Density-matrix bounds for H₂NS along its umbrella motion at N, (7e, 7o)

The model geometry is planar C2v, with these bond lengths in Å: N–S 1.64; each N–H 1.02. Angle: H1–N–H2 116°. The three bonds of N make equal angles θ with a plane through it, and are tilted rigidly, at fixed azimuths, to θ = 10°, 15°, 20°, 25°, 30° and 40°. At each point H is the Coulomb Hamiltonian of 7 electrons in the 7 natural orbitals of a ²A′ CASSCF/cc-pVDZ solution, with 9 inner orbitals (7 a′, 2 a″) kept full. This finite model is defined by its integrals in double precision, and its lower bounds say nothing about the continuum.

Orbitals at 10° (Cs labels; main atomic weights):
1 (a″): σ(N–H); N 2p 61%, H 1s 38%
2 (a′): σ(N–S, N–H); N 2p 58%, H 1s 24%
3 (a′): σ(N–S); N 2p 49%, S 3p 37%
4 (a′): π*(N–S); S 3p 79%, N 2p 19%
5 (a′): σ*(N–S); S 3p 39%, N 2s 16%, non-valence 21%
6 (a″): σ*(N–H); H 1s 56%, N 2p 33%, non-valence 10%
7 (a′): σ*(N–S, N–H); H 1s 42%, N 2p 25%, non-valence 18%

E(θ) is H's lowest doublet eigenvalue, in millihartree (mEh) from −453.112 hartree. The correlation energy will mean its depth below Φ, the high-spin determinant of these orbitals with most weight in that state. How do the lower bounds hold up along this path, and what do they prove about its shape?

Energy bounds are rounded outwards (lower ones down, upper ones up). The gaps and percentages that follow come from the printed numbers.

⟨H⟩ is linear in the one- and two-electron density matrices (the moments), so its minimum under conditions that every state obeys is a lower bound, here certified in interval arithmetic. The minimizing moments are called the optimum. With annihilators a, occupations n = a†a and their total N, ⟨B†B⟩ ≥ 0 for any linear combination B of monomials aa (D), a†a† (Q) or a†a (G). For aaa (T1) or a†aa (T2), the three-electron terms cancel in ⟨B†B + BB†⟩ ≥ 0. With S_z = S = 1/2, the sum rules are ⟨X(N↑ − 4)⟩ = ⟨X(N↓ − 3)⟩ = ⟨XS₊⟩ = 0 for X = 1 or a†a.

Full CI gives the trial state Ψ (²A′), which is numerically exact, so the gaps below are the lower bounds' own slack.
θ | natural occupations | weight of Φ | correlation energy | E ≤
10° | 1.98 1.98 1.98 1.00 0.02 0.02 0.02 | 0.97 | 74.4 | −74.356
15° | 1.98 1.98 1.98 1.00 0.02 0.02 0.02 | 0.97 | 75.0 | −74.125
20° | 1.98 1.98 1.98 1.00 0.02 0.02 0.02 | 0.97 | 75.7 | −71.511
25° | 1.98 1.98 1.98 1.00 0.02 0.02 0.02 | 0.97 | 76.6 | −65.013
30° | 1.98 1.98 1.97 1.00 0.02 0.02 0.02 | 0.96 | 77.7 | −53.011
40° | 1.98 1.97 1.97 1.00 0.03 0.03 0.02 | 0.96 | 81.6 | −5.283

Lower bounds, with each gap as a share of the correlation energy:
θ | DQ | DQG | DQG+T1 | DQG+T1+T2
10° | −387 (420%) | −78.79 (6.0%) | −75.613 (1.7%) | −74.532 (0.24%)
15° | −382 (411%) | −78.47 (5.8%) | −75.354 (1.6%) | −74.298 (0.23%)
20° | −381 (409%) | −75.67 (5.5%) | −72.732 (1.6%) | −71.687 (0.23%)
25° | −379 (410%) | −69.01 (5.2%) | −66.237 (1.6%) | −65.194 (0.24%)
30° | −376 (416%) | −56.91 (5.0%) | −54.257 (1.6%) | −53.200 (0.24%)
40° | −369 (446%) | −9.35 (5.0%) | −6.665 (1.7%) | −5.504 (0.27%)
mean seconds | 0.7 | 1.2 | 2.2 | 16

Next is the DQG optimum, uncertified. An eigenvalue is the least value of a condition's mean square over B with coefficients of norm 1 (– if above −10⁻⁵).
θ | DQG gap | largest difference from Ψ's occupations | T1 eigenvalue | T2 eigenvalue | gap closed by T1
10° | 4.434 | 0.0030 | −0.0031 | −0.0043 | 72%
15° | 4.345 | 0.0031 | −0.0033 | −0.0042 | 72%
20° | 4.159 | 0.0030 | −0.0033 | −0.0042 | 71%
25° | 3.997 | 0.0029 | −0.0032 | −0.0042 | 69%
30° | 3.899 | 0.0029 | −0.0032 | −0.0043 | 68%
40° | 4.067 | 0.0035 | −0.0036 | −0.0047 | 66%

At 10°, where the DQG gap is largest in mEh, Ψ has the leading weights |2221000⟩ 0.967, |2201200⟩ 0.0057, |1121011⟩ 0.0055 (digits are occupations of that point's natural orbitals, in order). The DQG optimum violates T1, for example on orbitals 1 [σ(N–H)], 6 [σ*(N–H)] and 7 [σ*(N–S, N–H)]. Take B₁ = a₇↓a₇↑a₁↑ and B₂ = a₆↓a₆↑a₁↑ (braces are anticommutators).
rounded mean of | Ψ | DQG
{B₁†, B₁} = n₁↑n₇↑n₇↓ + (1−n₁↑)(1−n₇↑)(1−n₇↓) = 1 − n₁↑ − n₇↑ − n₇↓ + n₁↑n₇↑ + n₁↑n₇↓ + n₇↑n₇↓ | 0.0097 | 0.0092
{B₂†, B₂} = n₁↑n₆↑n₆↓ + (1−n₁↑)(1−n₆↑)(1−n₆↓) | 0.0010 | 0.0000
{B₁†, B₂} = [n₁↑ + (1−n₁↑)]a†₇↑a†₇↓a₆↓a₆↑ = a†₇↑a†₇↓a₆↓a₆↑ | 0.0024 | 0.0029
In the last column B₂ has a mean square of about zero, which by Cauchy–Schwarz leaves no room for such a cross term. For B = B₁ − 3B₂, ⟨B†B + BB†⟩ = 0.0092 + 9×0.0000 − 6×0.0029 = −0.0082, against 0.0043 in Ψ. Alone, this 2×2 block gives E ≥ −78.76, closing 0.7% of the gap.

That optimum also violates T2, for example on orbitals 1 [σ(N–H)], 2 [σ(N–S, N–H)], 6 [σ*(N–H)] and 7 [σ*(N–S, N–H)]. Take B₁ = a†₁↑a₇↓a₁↓ and B₂ = a†₂↑a₆↓a₁↓.
rounded mean of | Ψ | DQG
{B₁†, B₁} = (1−n₁↑)n₁↓n₇↓ + n₁↑(1−n₁↓)(1−n₇↓) = n₁↑ − n₁↑n₁↓ − n₁↑n₇↓ + n₁↓n₇↓ | 0.0061 | 0.0061
{B₂†, B₂} = n₁↓(1−n₂↑)n₆↓ + (1−n₁↓)n₂↑(1−n₆↓) | 0.0012 | −0.0001
{B₁†, B₂} = −[n₁↓ + (1−n₁↓)]a†₂↑a†₇↓a₆↓a₁↑ = −a†₂↑a†₇↓a₆↓a₁↑ | 0.0017 | 0.0019
The last column's −0.0001 for B₂ is already impossible, and the cross term makes it worse. For B = B₁ − 3B₂, ⟨B†B + BB†⟩ = 0.0061 − 9×0.0001 − 6×0.0019 = −0.0062, against 0.0067 in Ψ. Alone, this 2×2 block gains next to nothing.

At 40°, Ψ has the leading weights |2221000⟩ 0.962, |2201200⟩ 0.0071, |1121011⟩ 0.0068. The DQG optimum violates T1, for example on orbitals 2 [σ(N–H)], 3 [σ(N–S)] and 5 [σ*(N–S)]. For B = a₅↓a₃↓a₂↓, {B†, B} = n₂↓n₃↓n₅↓ + (1−n₂↓)(1−n₃↓)(1−n₅↓) = 1 − n₂↓ − n₃↓ − n₅↓ + n₂↓n₃↓ + n₂↓n₅↓ + n₃↓n₅↓ has the mean 0.0004 in Ψ, but −0.0015 in that optimum. Alone, this inequality, the better of two tried, gives E ≥ −9.33, closing 0.5% of the gap.

One point's lower bound and another's upper bound enclose E(40°) − E(10°), which the trial energies put at 69.073.
conditions | at least | at most | width over that
DQG | −9.35 − (−74.356) = 65.006 | −5.283 − (−78.79) = 73.507 | 12%
DQG+T1 | −6.665 − (−74.356) = 67.691 | −5.283 − (−75.613) = 70.33 | 3.8%
DQG+T1+T2 | −5.504 − (−74.356) = 68.852 | −5.283 − (−74.532) = 69.249 | 0.57%
DQG+T1+T2 proves that 10° is the lowest of these points in this orbital space, whereas DQG+T1 cannot rule out 15°.